The saturation field of the extended Hubbard model on the diamond chain with flux π

Spin-½ electrons move on an infinite one-dimensional lattice with sites A, B and C in each cell. Each cell's bonds, with the far end's cell offset in brackets, are A–B, A–C, B–A(1), with t = 1; C–A(1), with t = −1. Coordination numbers are 4 for A, and 2 for B and C.

  H = Σ_bonds [−t T_ij + V q_i q_j] + Σ_sites (U/2) q_i²,

with T_ij = Σ_σ (c†_iσ c_jσ + h.c.) and q_i = n_i − 1. Here V = 1.5 and U = 10. There is n = 1 electron per site. A field adds −ω times the total Sᶻ. What is the least ω = ω_c at which the state with all spins up is a ground state?

Bounds are rounded outwards (lower ones down, upper ones up), and Lanczos's values of Δ up. Percentages come from the printed bounds.

A lower bound on ω_c. The polarized state cannot hop, and is an eigenstate of H with energy 0 per site. If one flipped spin changes H by Δ, a dilute gas of them wins for ω < −Δ. Apply 2 S⁻_A − S⁻_B − S⁻_C, summed over the cells R with phase exp(ikR) at k = 0. Lanczos's recursion from this state has the diagonal elements 0, 8.5, 10 and squared couplings 12, 4. Two vectors give Δ = 4.25 − √(18.0625 + 12) ≤ −1.2329, and three give −1.2739.
A larger basis has every configuration, up to translation, that H reaches in a few steps from a flip within one site. With 113 of them, the lowest Δ is about −1.274 at k = 0, −1.258 at π/6, −1.212 at π/3, −1.139 at π/2, −1.049 at 2π/3, −0.962 at 5π/6 and −0.921 at π. At k = 0 the proved bounds are:
steps | configurations | ω_c is at least
1 | 11 | 1.2329
2 | 23 | 1.2739
Going on to 113 configurations adds nothing at this precision.
The flip can also fall apart. A hole at k = 0 changes H by at most 3.0000, and a distant down electron at k = 0 by at most 3.0000, which together prove nothing.

An upper bound. Spread the terms of one cell of H − ωSᶻ over equivalent places in a cluster operator h. The whole is then a positive sum of symmetric copies of h, so if all spins up is lowest in each, it is an exact ground state. The table has the least ω for which this was proved, with each type of term's total shared equally and with the shares optimized. The equivalent sites are B ~ C. Symmetries may change signs of c, so within a type a hopping on a bond of opposite t counts with a minus sign. Sites are named by position, so B1 is site B of cell 1.
row | sites | bonds | equal weights | optimized | excess over 1.2739 | seconds
(a) | A0 B0 | 1 | 3.404 | 3.404 | 167% | <0.1
(b) | A0 B0 C0 | 2 | 2.659 | 2.659 | 109% | <0.1
(c) | A0 B0 A1 | 2 | 2.196 | 2.196 | 72% | <0.1
(d) | A0 B0 C0 A1 | 4 | 1.657 | 1.657 | 30% | <0.1
(e) | A0 B0 C0 A1 B1 | 5 | 1.875 | 1.446 | 14% | 0.5
(f) | A0 B0 C0 A1 B1 C1 | 6 | 2.007 | 1.311 | 2.9% | 1
(g) | A0 B0 C0 A1 B1 C1 A2 | 8 | 1.835 | 1.275 | 0.086% | 4

Row (a), with sites numbered from 1 as listed, has bonds 12. At ω = 3.41, take
  h = −4 T_12 + 5 q_1² + 10 q_2² + 6 q_1 q_2 − 3.41 Sᶻ_1 − 6.82 Sᶻ_2.
All spins up has −5.115. With Sᶻ lower by ½, 1, 3/2, … the lowest levels exceed that by about 4.84, 0.009, 10.85, 10.23. So ω_c ≤ 3.41. The table's 3.404 has a separate certificate, not shown, with less rounded coefficients.

Row (b) has bonds 12 13. At ω = 2.66, take
  h = −4(T_12 + T_13)/2 + 5 q_1² + 10(q_2² + q_3²)/2 + 6(q_1 q_2 + q_1 q_3)/2 − 2.66 Sᶻ_1 − 5.32(Sᶻ_2 + Sᶻ_3)/2.
All spins up has −3.99. The levels exceed that by about 3.50, 0.001, 4.66, 2.66, 8.82, 7.98. So ω_c ≤ 2.66. The table's 2.659 has a separate certificate.

Row (e) has bonds 12 13 24 34 45. At ω = 1.45, take
  h = −0.88 T_12 − 0.878 T_13 − 0.972 T_24 + 0.973 T_34 − 0.297 T_45 − 0.05 q_1² + 5.05 q_4² + 5.047 q_2² + 5.039 q_3² − 0.086 q_5² − 1.23 q_1 q_2 − 1.222 q_1 q_3 + 2.969 q_2 q_4 + 2.948 q_3 q_4 + 2.535 q_4 q_5 − 0.644 Sᶻ_1 − 0.806 Sᶻ_4 − 1.344 Sᶻ_2 − 1.344 Sᶻ_3 − 0.212 Sᶻ_5.
All spins up has −2.175. The levels exceed that by about 0.002, 0.002, 0.004, 0.004, 0.16, 0.46, 1.79, 2.31, 3.67, 4.35. So ω_c ≤ 1.45. The table's 1.446 has a separate certificate.

Row (f) has bonds 12 13 24 34 45 46. At ω = 1.32, take
  h = −0.811 T_12 − 0.809 T_13 − 0.925 T_24 + 0.927 T_34 − 0.528(T_45 + T_46)/2 − 0.028 q_1² + 5.028 q_4² + 4.815 q_2² + 4.808 q_3² + 0.377(q_5² + q_6²)/2 − 1.601 q_1 q_2 − 1.59 q_1 q_3 + 2.282 q_2 q_4 + 2.26 q_3 q_4 + 4.649(q_4 q_5 + q_4 q_6)/2 − 0.548 Sᶻ_1 − 0.772 Sᶻ_4 − 1.159 Sᶻ_2 − 1.159 Sᶻ_3 − 0.322(Sᶻ_5 + Sᶻ_6)/2.
All spins up has −1.98. The levels exceed that by about 0.002, 0.005, 0.03, 0.01, 0.12, 0.24, 0.50, 0.60, 1.71, 2.18, 3.39, 3.96. So ω_c ≤ 1.32. The table's 1.311 has a separate certificate.

Row (g) is best, and equal weights reach only 1.657. Result: 1.2739 ≤ ω_c ≤ 1.275. So no larger complex can lie more than 0.0011 per flip below the best of the trial states. The upper bound comes from row (g), by a separate certificate that is not shown.